The order of the low levels of BeHeH⁵⁺ (line with spacings R and 3R/2, R = 1 bohr)

Two electrons move in the continuum around fixed nuclei: He, H and Be lie on a line in that order, with spacings R and 3R/2, where R = 1. In atomic units Ĥ = h₁ + h₂ + 1/r₁₂, with h = −∇²/2 − 2/r_He − 1/r_H − 4/r_Be. Energies omit the nuclear repulsion, 2/1 + 4/1.5 + 8/2.5 ≈ 7.867. The point group is C∞v, of whose rotations about the z axis only multiples of 45° are used to sort the states. Levels are numbered 1¹Σ⁺, 2¹Σ⁺, … in each sector. How much of their order can be proved?

Bounds are rounded outwards (lower ones down, upper ones up). Gaps come from the printed numbers.

The states of h below −1.18 are counted by the eigenvalues above 1 of its Birman–Schwinger kernel. Expanding that in 1950 Sturmians, with a bound on the rest, shows that eigenvalue number 29 is at most 0.974, so there are only 28: 10×σ + 5×π + 3×δ + φ. Gaussian orbitals |i⟩ approximate those, and 2×π + 4×σ more allow for correlation. Bounds on their residuals prove h ≥ Σ eᵢ|i⟩⟨i| − 1.18(1 − P), where P projects on all 36. These are the main ones used below, with their radius about the centre of charge, their mean inverse distance from each kind of centre (which shows where they sit) and their e:

orbital | √⟨r²⟩ | ⟨1/r_He⟩ | ⟨1/r_H⟩ | ⟨1/r_Be⟩ | e
1σ | 1.01 | 0.40 | 0.67 | 3.99 | −9.474
2σ | 1.34 | 1.57 | 1.42 | 0.58 | −4.928
3σ | 1.38 | 1.24 | 1.03 | 0.87 | −3.825
1π | 1.45 | 0.44 | 0.67 | 1.00 | −3.414
4σ | 2.0 | 0.32 | 0.47 | 1.05 | −3.068
2π | 1.9 | 0.68 | 0.71 | 0.58 | −2.532
5σ | 2.1 | 0.65 | 0.90 | 0.59 | −2.364

Without repulsion a configuration has its bare energy, the sum of its e. A state with an electron outside P is only known to lie above −9.474 − 1.18 = −10.654, a ceiling on every bound from these orbitals. Bazley's projection restores part of the repulsion: by Cauchy–Schwarz, 1/r₁₂ is at least the operator that is (Q r₁₂ Q)⁻¹ on a set Q of configurations and 0 elsewhere, so that replacement lowers every level. Here Q holds all 1296 products, and the true Ĥ in the same space gives upper bounds (22 s). Each gap is relative to the level's distance below the one-electron ion at −9.473.

level | leading configuration (uncertified) | its bare energy | lower | upper | gap
1¹Σ⁺ | (1σ)² 98% | −9.474 − 9.474 = −18.948 | −16.827 | −16.592 | 3.3%
1³Σ⁺ | 1σ 2σ 97% | −9.474 − 4.928 = −14.402 | −13.882 | −13.876 | 0.14%
2¹Σ⁺ | 1σ 2σ 96% | −9.474 − 4.928 = −14.402 | −13.869 | −13.860 | 0.21%
2³Σ⁺ | 1σ 3σ 95% | −9.474 − 3.825 = −13.299 | −12.598 | −12.579 | 0.61%
3¹Σ⁺ | 1σ 3σ 92% | −9.474 − 3.825 = −13.299 | −12.521 | −12.474 | 1.6%
1³Π | 1σ 1π 92% | −9.474 − 3.414 = −12.888 | −12.083 | −12.062 | 0.81%
1¹Π | 1σ 1π 86% | −9.474 − 3.414 = −12.888 | −12.037 | −12.001 | 1.4%
3³Σ⁺ | 1σ 4σ 94% | −9.474 − 3.068 = −12.542 | −11.771 | −11.748 | 1.0%
4¹Σ⁺ | 1σ 4σ 86% | −9.474 − 3.068 = −12.542 | −11.696 | −11.638 | 2.7%
2³Π | 1σ 2π 89% | −9.474 − 2.532 = −12.006 | −11.472 | −11.452 | 1.0%
2¹Π | 1σ 2π 82% | −9.474 − 2.532 = −12.006 | −11.446 | −11.410 | 1.9%
4³Σ⁺ | 1σ 5σ 78% | −9.474 − 2.364 = −11.838 | −11.349 | −11.331 | 0.97%
5¹Σ⁺ | 1σ 5σ 71% | −9.474 − 2.364 = −11.838 | −11.338 | −11.312 | 1.4%

The same calculation puts every other level at −11.026 or above, so exactly 5·1 + 2·2 + 4·3 + 2·6 = 33 states lie lower, counting each level's spin and spatial degeneracy. The proved order is 1¹Σ⁺ < 1³Σ⁺ < 2¹Σ⁺ < 2³Σ⁺ < 3¹Σ⁺ < 1³Π < 1¹Π < 3³Σ⁺ < 4¹Σ⁺ < 2³Π < 2¹Π < {4³Σ⁺, 5¹Σ⁺}, with overlapping enclosures in braces.

Separate Temple–Lehmann bounds with correlated Gaussians narrow 1¹Σ⁺ to [−16.6076707, −16.6076461], 1³Σ⁺ to [−13.8773461, −13.8772546], 2¹Σ⁺ to [−13.86137, −13.86103] and 1³Π to [−12.066677, −12.065823].

Where one configuration makes up at least half of both a triplet and a singlet of the same symmetry, the best of these enclosures test Hund's rule. The means are those of the pure configuration in each spin:

configuration | levels | ⟨r₁₂⟩ | ⟨1/r₁₂⟩ | singlet − triplet | lower level
1σ 2σ | 1³Σ⁺, 2¹Σ⁺ | 2.05, 2.04 | 0.553, 0.585 | [0.0158846, 0.0163161] | triplet
1σ 3σ | 2³Σ⁺, 3¹Σ⁺ | 1.78, 1.74 | 0.735, 0.865 | [0.058, 0.124] | triplet
1σ 1π | 1³Π, 1¹Π | 1.34, 1.28 | 0.902, 1.04 | [0.028823, 0.065677] | triplet
1σ 4σ | 3³Σ⁺, 4¹Σ⁺ | 1.42, 1.38 | 0.841, 1.01 | [0.052, 0.133] | triplet
1σ 2π | 2³Π, 2¹Π | 2.23, 2.21 | 0.551, 0.587 | [0.006, 0.062] | triplet
1σ 5σ | 4³Σ⁺, 5¹Σ⁺ | 2.27, 2.26 | 0.568, 0.600 | [−0.007, 0.037] | undecided